The order of levels in a Coulomb potential with a 1/r⁴ core in three dimensions

(a) A particle in three dimensions has H = −∇² + V with V = 2/r⁴ − 8/r (ħ²/2m = 1). Let E(n, ℓ) be the level with n radial nodes and angular momentum ℓ ≥ 0. Place E(1, 0) among the nodeless levels E(0, ℓ).
(b) Place E(1, 2) among the nodeless levels E(0, ℓ). The rest is as in (a).

Bounds are rounded outwards (lower ones down, upper ones up). Percentages come from the rounded numbers as printed.

(a) Sector ℓ = 0. Here ∇²ψ = ψ″ + 2ψ′/r, with weight r². Let ξ = P exp(−∫W dr) have one node. States that vanish at ξ's node form a subspace of codimension one, on which Barta's argument works on each side, so E(1, 0) ≥ inf U with U = Hξ/ξ = V + div W − W² + (2WP′ − ∇²P)/P and div W = W′ + 2W/r. W is chosen to cancel the pole, and primes mean d/dr. Take P = r − 5/3 and W = 13/12 − 145/(108r²). Then
  2WP′ − ∇²P = 13/6 − 2/r − 145/(54r²) = (13/(6r) + 29/(18r²))(r − 5/3)
  V + div W − W² = −169/144 − 35/(6r) + 1885/(648r²) + 2303/(11664r⁴)
  U = −169/144 − 11/(3r) + 2929/(648r²) + 2303/(11664r⁴)
  r⁴(U + 31/16) = 55r⁴/72 − 11r³/3 + 2929r²/648 + 2303/11664 = (55/72)r²(r − 12/5)² + 389r²/3240 + 2303/11664 ≥ 0
so E(1, 0) ≥ −31/16 > −1.94.

Take φ = r^(5/2) e^(−3r/2) and the orthogonal χ = (r − 8/3)φ. Matrix elements are taken as (g, Hh) = ∫(g′h′ + Vgh). Averaging over the normalized φ², ⟨rⁿ⁺¹⟩/⟨rⁿ⟩ = (n + 8)/3, so ⟨1/r⁴⟩ = 27/280, ⟨1/r³⟩ = 9/70, ⟨1/r²⟩ = 3/14, ⟨1/r⟩ = 3/7, ⟨r⟩ = 8/3 and ⟨r²⟩ = 8. Then
  (φ, Hφ) = ⟨9/4 − 31/(2r) + 25/(4r²) + 2/r⁴⟩ = 9/4 − 93/14 + 75/56 + 27/140 = −801/280
  (φ, Hχ) = ⟨9r/4 − 23 + 601/(12r) − 50/(3r²) + 2/r³ − 16/(3r⁴)⟩ = 6 − 23 + 601/28 − 25/7 + 9/35 − 18/35 = 89/140
  (χ, Hχ) = ⟨9r²/4 − 61r/2 + 1427/12 − 1412/(9r) + 418/(9r²) − 32/(3r³) + 128/(9r⁴)⟩ = 18 − 244/3 + 1427/12 − 1412/21 + 209/21 − 48/35 + 48/35 = −143/84
  ‖χ‖² = ⟨r² − 16r/3 + 64/9⟩ = 8 − 128/9 + 64/9 = 8/9
The Ritz values solve (E + 801/280)(E + 429/224) = 71289/156800, so E(0, 0) ≤ −5349/2240 − √((1059/2240)² + 71289/156800) < −3.21 and E(1, 0) ≤ −5349/2240 + √((1059/2240)² + 71289/156800) < −1.56.

Sector ℓ = 1, where ψ = rf(r) times a harmonic and the weight is r⁴. Take f = φ = r² e^(−2r), so that f′/φ = 2/r − 2. Averaging over the normalized φ², ⟨rⁿ⁺¹⟩/⟨rⁿ⟩ = (n + 9)/4, so ⟨1/r⁴⟩ = 16/105, ⟨1/r²⟩ = 2/7 and ⟨1/r⟩ = 1/2. Then
  kinetic = ⟨4 − 8/r + 4/r²⟩ = 4 − 4 + 8/7 = 8/7
  potential = ⟨−8/r + 2/r⁴⟩ = −4 + 32/105 = −388/105
and E(0, 1) ≤ 8/7 − 388/105 = −268/105 < −2.55.

Sector ℓ = 3, where ψ = r³f(r) times a harmonic and the weight is r⁸. Here H ≥ inf U with U = V + div W − W² and div W = W′ + 8W/r. For W = 1,
  div W = 8/r and W² = 1
  U = 2/r⁴ − 1
  r⁴(U + 1) = 2 ≥ 0
so E(0, 3) ≥ −1.

So E(0, 1) < E(1, 0) < E(0, 3), with −1.94 ≤ E(1, 0) ≤ −1.56, a width of 21% of its numerical height above E(0, 0). These bounds don't place E(0, 2). Numerically (uncertified), E(1, 0) ≈ −1.601, E(0, 0) ≈ −3.397, E(0, 1) ≈ −2.588, E(0, 2) ≈ −1.621 and E(0, 3) ≈ −0.983.

(b) Sector ℓ = 2. Writing ψ = r²Yf(r), with Y a spherical harmonic, makes f a radial function in 7 dimensions, with ∇²f = f″ + 6f′/r and weight r⁶. The Kratzer potential V₀ = 41/(64r²) − 65/(8r) has levels eₙ = −4225/(4(8n + 25)²). Since
  r⁴(V − V₀ + 1/100) = r⁴/100 + r³/8 − 41r²/64 + 2 = r(r − 5/2)²(r/100 + 7/40) + (11/64)(r − 35/11)² + 183/704 ≥ 0
min–max gives E(1, 2) ≥ −4225/4356 − 1/100 = −53357/54450.

Take φ = √r·e^(−r) and the orthogonal χ = (r − 4)φ. Averaging over the normalized φ², ⟨rⁿ⁺¹⟩/⟨rⁿ⟩ = (n + 8)/2, so ⟨1/r⁴⟩ = 2/105, ⟨1/r³⟩ = 4/105, ⟨1/r²⟩ = 2/21, ⟨1/r⟩ = 2/7, ⟨r⟩ = 4 and ⟨r²⟩ = 18. Then
  (φ, Hφ) = ⟨1 − 9/r + 1/(4r²) + 2/r⁴⟩ = 1 − 18/7 + 1/42 + 4/105 = −317/210
  (φ, Hχ) = ⟨r − 14 + 147/(4r) − 1/r² + 2/r³ − 8/r⁴⟩ = 4 − 14 + 21/2 − 2/21 + 8/105 − 16/105 = 23/70
  (χ, Hχ) = ⟨r² − 19r + 393/4 − 150/r + 6/r² − 16/r³ + 32/r⁴⟩ = 18 − 76 + 393/4 − 300/7 + 4/7 − 64/105 + 64/105 = −57/28
  ‖χ‖² = ⟨r² − 8r + 16⟩ = 18 − 32 + 16 = 2
The Ritz values solve (E + 317/210)(E + 57/56) = 529/9800, so E(0, 2) ≤ −2123/1680 − √((59/240)² + 529/9800) < −1.6019 and E(1, 2) ≤ −2123/1680 + √((59/240)² + 529/9800) < −0.9254.

Sector ℓ = 3, where ψ = r³f(r) times a harmonic and the weight is r⁸. Take f = φ = r^(1/6) e^(−r), so that f′/φ = 1/(6r) − 1. Averaging over the normalized φ², ⟨rⁿ⁺¹⟩/⟨rⁿ⟩ = (3n + 28)/6, so ⟨1/r⁴⟩ = 81/10450, ⟨1/r²⟩ = 18/275 and ⟨1/r⟩ = 6/25. Then
  kinetic = ⟨1 − 1/(3r) + 1/(36r²)⟩ = 1 − 2/25 + 1/550 = 507/550
  potential = ⟨−8/r + 2/r⁴⟩ = −48/25 + 81/5225 = −9951/5225
and E(0, 3) ≤ 507/550 − 9951/5225 < −0.9826.

Sector ℓ = 4, where ψ = r⁴f(r) times a harmonic and the weight is r¹⁰. Here H ≥ inf U with U = V + div W − W² and div W = W′ + 10W/r. For W = 4/5,
  div W = 8/r and W² = 16/25
  U = 2/r⁴ − 16/25
  r⁴(U + 16/25) = 2 ≥ 0
so E(0, 4) ≥ −16/25 = −0.64.

So E(0, 3) < E(1, 2) < E(0, 4), with −0.9800 ≤ E(1, 2) ≤ −0.9254, a width of 7.9% of its numerical height above E(0, 2). Numerically (uncertified), E(1, 2) ≈ −0.92892, E(0, 2) ≈ −1.62136, E(0, 3) ≈ −0.98288 and E(0, 4) ≈ −0.63746.